A quantum dot of eleven unit cubes in three layers

Layer 1:
· · ·
A · ·
B · ·

Layer 2:
· C D
E F G
H I ·

Layer 3:
· · ·
J · ·
K · ·

Layers are stacked along z, with x to the right and y up the page. Bound the lowest eigenvalue λ of the continuum −∇² in the union of A to K, with ψ = 0 on its surface. How much does λ rise when one cube is removed?

Bounds, including those on each rise, are rounded outwards (lower ones down, upper ones up). Gaps and rises come from the printed bounds.

Enlarging the dot lowers λ, so the enclosing 3×3×3 box gives λ ≥ π²(1/9 + 1/9 + 1/9) ≥ 3.289. The ball of the same volume 11, with a radius just under 1.3797, lies lower too (Faber–Krahn), so λ ≥ π²/1.3797² ≥ 5.184. Along a wall-to-wall chord of length ℓ, the kinetic energy is at least π²/ℓ² per unit probability. Summed over the axis-parallel chords through a point, 1/ℓ² is 1/9 + 1/9 + 1/4 = 17/36 in E; 1/9 + 1/4 + 1/4 = 11/18 in H; 1/9 + 1/9 + 1 = 11/9 in F; 1/9 + 1/4 + 1 = 49/36 in A, B, C, G, I, J and K; 1/4 + 1/4 + 1 = 3/2 in D. So λ ≥ 17π²/36 ≥ 4.660.

A plane section, which costs at least its own lowest level (certified separately), can replace two of the chords. Each cube then pays for its section and for the chord normal to it.

normal | sections and their lower bounds | a cheapest cube | λ ≥
x | ABEHJK 3.56; CFI 10.96; DG 12.33 | E: 3.56 + π²/9 | 4.65
y | AEFGJ 8.00; BHIK 8.10; CD 12.33 | F: 8.00 + π²/9 | 9.09
z | CDEFGHI 3.68; AB, JK 12.33 | E: 3.68 + π²/9 | 4.77

The inscribed 1×2×3 box ABEHJK gives λ ≤ 49π²/36 ≤ 13.44. A better trial state mixes the normalized ground states of four boxes, each extended by zero: u₁ on ABEHJK (1×2×3, level 13.44), u₂ on CDFG (2×2×1, level 14.81), u₃ on EFHI (2×2×1, level 14.81) and u₄ on CFI (1×3×1, level 20.84). Where they overlap, (∫uᵢuⱼ, ∫∇uᵢ·∇uⱼ) is (0.429, 2.60) for u₁u₃; (0.101, 0.500) for u₂u₃; (0.487, 6.53) for u₂u₄ and u₃u₄. These are rounded to the safe side, and ψ = 10u₁ + 2u₂ + 8u₃ − u₄ has ∫ψ² ≥ 231.132 and ∫|∇ψ|² ≤ 2673.32, so λ ≤ 11.57.

Hersch's method gives each shared face its own number p, and adds p∫ψ² over that face to the energy on one side and −p∫ψ² on the other, which changes nothing in total. Each cube then separates into intervals with these Robin coefficients at their ends (∞ at walls), and λ is at least the lowest cube's level. The table gives each interval's two coefficients and its ground state, with rounded constants and coordinates measured within the cube, and adds up the exact levels, each rounded down.

cube | x ends: ground state | y | z | level ≥
A | (∞, ∞): sin(πx) | (0, ∞): cos(πy/2) | (∞, −1.7): sinh(1.55z) | 9.86 + 2.46 − 2.42 = 9.90
B | (∞, ∞): sin(πx) | (∞, 0): sin(πy/2) | (∞, −1.7): sinh(1.55z) | 9.86 + 2.46 − 2.42 = 9.90
C | (∞, 1.4): sin(2.15x) | (−2.2, ∞): sinh(2.14(1−y)) | (∞, ∞): sin(πz) | 4.61 − 4.58 + 9.86 = 9.89
D | (−1.4, ∞): sinh(1.14(1−x)) | (−0.5, ∞): sin(1.17(1−y)) | (∞, ∞): sin(πz) | −1.31 + 1.35 + 9.86 = 9.90
E | (∞, 1.3): sin(2.12x) | (0.1, ∞): sin(1.63(1−y)) | (1.7, 1.7): cos(1.62z − 0.81) | 4.49 + 2.66 + 2.62 = 9.77
F | (−1.3, 1.9): sinh(1.26(1−x) + 0.80) | (0.2, 2.2): sin(1.22(1−y) + 0.51) | (∞, ∞): sin(πz) | −1.59 + 1.49 + 9.86 = 9.76
G | (−1.9, ∞): sinh(1.80(1−x)) | (∞, 0.5): sin(1.84y) | (∞, ∞): sin(πz) | −3.24 + 3.37 + 9.86 = 9.99
H | (∞, 1.6): sin(2.20x) | (∞, −0.1): sin(1.50y) | (1.7, 1.7): cos(1.62z − 0.81) | 4.83 + 2.26 + 2.62 = 9.71
I | (−1.6, ∞): sinh(1.43(1−x)) | (∞, −0.2): sin(1.43y) | (∞, ∞): sin(πz) | −2.04 + 2.05 + 9.86 = 9.87
J | (∞, ∞): sin(πx) | (0, ∞): cos(πy/2) | (−1.7, ∞): sinh(1.55(1−z)) | 9.86 + 2.46 − 2.42 = 9.90
K | (∞, ∞): sin(πx) | (∞, 0): sin(πy/2) | (−1.7, ∞): sinh(1.55(1−z)) | 9.86 + 2.46 − 2.42 = 9.90

Hence λ ≥ 9.71, set by H, which beats the planes' 9.09. Subdividing tightens this. Each row below uses the optimal p on its grid for the lower bound, and Rayleigh–Ritz with piecewise triquadratic functions for the upper one. Graded parts grow as 1:3:5 from both ends.

parts per side | numbers p | functions | lower | upper | gap/upper | time
1 | 14 | 29 | 9.80 | 10.83 | 9.5% | 9 ms
2 equal | 188 | 435 | 9.95 | 10.67 | 6.7% | 30 ms
4 equal | 1808 | 4487 | 10.23 | 10.58 | 3.3% | 0.4 s
4 graded | 1808 | 4487 | 10.32 | 10.56 | 2.3% | 0.4 s
6 graded | 6444 | 16379 | 10.42 | 10.55 | 1.2% | 2.1 s

Removing a cube can only raise λ. The same method encloses the new level, here for six of the cubes, favouring the well-occupied ones, beside the (uncertified) probability that each held before. Rises are measured from [10.42, 10.55].

removed | probability | lower | upper | rise
B | 4.3% | 11.29 | 11.55 | 7.0% to 11%
E | 33% | 14.49 | 14.56 | 37% to 40%
F, which cuts off CDG | 10% | 12.38 | 12.57 | 17% to 21%
G | 0.3% | 10.38 | 10.61 | at most 1.9%
H | 32% | 13.95 | 14.11 | 32% to 36%
I | 7.5% | 12.27 | 12.49 | 16% to 20%